Completing the square for a three-term power-law potential in four dimensions

(a) A particle in four dimensions has H = −∇² + V with V = r³/2 − r²/2 − 4/r (ħ²/2m = 1). E₀ is its lowest energy with angular momentum ℓ = 3. Bound E₀ from below by factorizing H, and from above by a trial state.
(b) As in (a), with V = r³/2 − 2r² − 4/r.

Bounds are rounded outwards (lower ones down, upper ones up). Gaps, and the percentages by which bounds miss, come from the rounded numbers as printed.

(a) Writing ψ = r³Yf(r), with Y a spherical harmonic, makes f a radial function in 10 dimensions, with ∇²f = f″ + 9f′/r and weight r⁹.

For real W(r), integrating ‖f′ + Wf‖² by parts gives H = A†A + U, with A = d/dr + W and U = V + div W − W², where div W = W′ + 9W/r (it is enough to treat f that vanish near r = 0). As A†A ≥ 0, E₀ ≥ inf U, and a number lies under U if the difference can be written with no negative term.

With W = a, U = r³/2 − r²/2 − a² + (9a − 4)/r, and inf U is largest near a = 2.24. For W = 2,
  div W = 18/r and W² = 4
  U = r³/2 − r²/2 − 4 + 14/r
  r(U − 124/25) = r⁴/2 − r³/2 − 224r/25 + 14 = r(r − 2)²(r/2 + 3/2) + 4(r − 187/100)² + 31/2500 ≥ 0
so E₀ ≥ 124/25 = 4.96.

With W = br + a/r, U = r³/2 − (b² + 1/2)r² + 10b − 2ab − 4/r + (8a − a²)/r², and inf U is largest near a = 0.114 and b = 1.12. For W = 11r/10 + 1/(8r),
  div W = 11 + 1/r² and W² = 121r²/100 + 11/40 + 1/(64r²)
  U = r³/2 − 171r²/100 + 429/40 − 4/r + 63/(64r²)
  r²(U − 153/25) = r⁵/2 − 171r⁴/100 + 921r²/200 − 4r + 63/64 = (r − 1/2)²[(1/2)r(r − 2)² + (79/100)(r − 667/316)² + 591/179488] + (225/4544)(r − 217/150)² ≥ 0
so E₀ ≥ 153/25 = 6.12.

With W = kr + b + a/r, U = r³/2 − (k² + 1/2)r² − 2bkr − 2ak − b² + 10k + (−2ab + 9b − 4)/r + (8a − a²)/r², and inf U is largest near a = 1.31, b = −1.53 and k = 1.60. For W = 8r/5 − 47/30 + 41/(30r),
  div W = 16 − 141/(10r) + 164/(15r²) and W² = 64r²/25 − 376r/75 + 1229/180 − 1927/(450r) + 1681/(900r²)
  U = r³/2 − 153r²/50 + 376r/75 + 1651/180 − 3109/(225r) + 8159/(900r²)
  r²(U − 63/10) = r⁵/2 − 153r⁴/50 + 376r³/75 + 517r²/180 − 3109r/225 + 8159/900 = (r − 7/3)²[(r − 3/2)²(r/2 + 853/1200) + (1/16)(r − 37/50)² + 197/417500] + (6889/112725)(r − 138/83)² ≥ 0
so E₀ ≥ 63/10 = 6.3.

Upper bound. The mean energy of any trial state is at least E₀. The state f = e^(−a²r²/2) has ⟨rⁿ⁺²⟩/⟨rⁿ⟩ = (n + 10)/(2a²) and ⟨r⟩ = 315√π/(256a), and kinetic energy 5a². So ⟨H⟩ = 5a² + 3465√π/(1024a³) − 5/(2a²) − 35√π·a/32, which has a minimum near a = 1.09, and a = 13/12 gives E₀ ≤ 845/144 + 93555√π/35152 − 360/169 − 455√π/384 < 6.355.

So 6.300 ≤ E₀ ≤ 6.355, a gap of 0.93% of the kinetic energy (5.91). Numerically (uncertified) E₀ ≈ 6.3482. On the same scale the lower bounds 4.960, 6.120 and 6.300 miss it by 23%, 3.9% and 0.82%, and the upper by 0.12%. In the numerical state, and for the last W, ⟨A†A⟩ makes up 4% of E₀ − 63/10 and ⟨U − 63/10⟩ the other 96%.

(b) With W = a, U = r³/2 − 2r² − a² + (9a − 4)/r, and inf U is largest near a = 1.54. For W = 3/2,
  div W = 27/(2r) and W² = 9/4
  U = r³/2 − 2r² − 9/4 + 19/(2r)
  r(U + 29/8) = r⁴/2 − 2r³ + 11r/8 + 19/2 = (1/2)(r² − 2r − 27/10)² + (7/10)(r − 23/8)² + 221/3200 ≥ 0
so E₀ ≥ −29/8 > −3.63.

With W = br + a/r, U = r³/2 − (b² + 2)r² + 10b − 2ab − 4/r + (8a − a²)/r², and inf U is largest near a = 0.0597 and b = 0.556. For W = r/2 + 1/(10r),
  div W = 5 + 4/(5r²) and W² = r²/4 + 1/10 + 1/(100r²)
  U = r³/2 − 9r²/4 + 49/10 − 4/r + 79/(100r²)
  r²(U + 63/20) = r⁵/2 − 9r⁴/4 + 161r²/20 − 4r + 79/100 = (r − 29/10)²[(r − 1/4)²(r/2 + 263/480) + (169/480)(r − 71/260)²] + 37r/4000 + 56239/200000 ≥ 0
so E₀ ≥ −63/20 = −3.15.

Upper bound. The state f = e^(−a²r²/2) has ⟨rⁿ⁺²⟩/⟨rⁿ⟩ = (n + 10)/(2a²) and ⟨r⟩ = 315√π/(256a), and kinetic energy 5a². So ⟨H⟩ = 5a² + 3465√π/(1024a³) − 10/a² − 35√π·a/32, which has a minimum near a = 0.786, and a = 3/4 gives E₀ ≤ 45/16 + 385√π/48 − 160/9 − 105√π/128 < −2.20.

So −3.15 ≤ E₀ ≤ −2.20, a gap of 31% of the kinetic energy (3.08). Numerically (uncertified) E₀ ≈ −2.413. On the same scale the lower bounds −3.63 and −3.15 miss it by 40% and 24%, and the upper by 6.9%. In the numerical state, and for the last W, ⟨A†A⟩ makes up 22% of E₀ + 63/20 and ⟨U + 63/20⟩ the other 78%.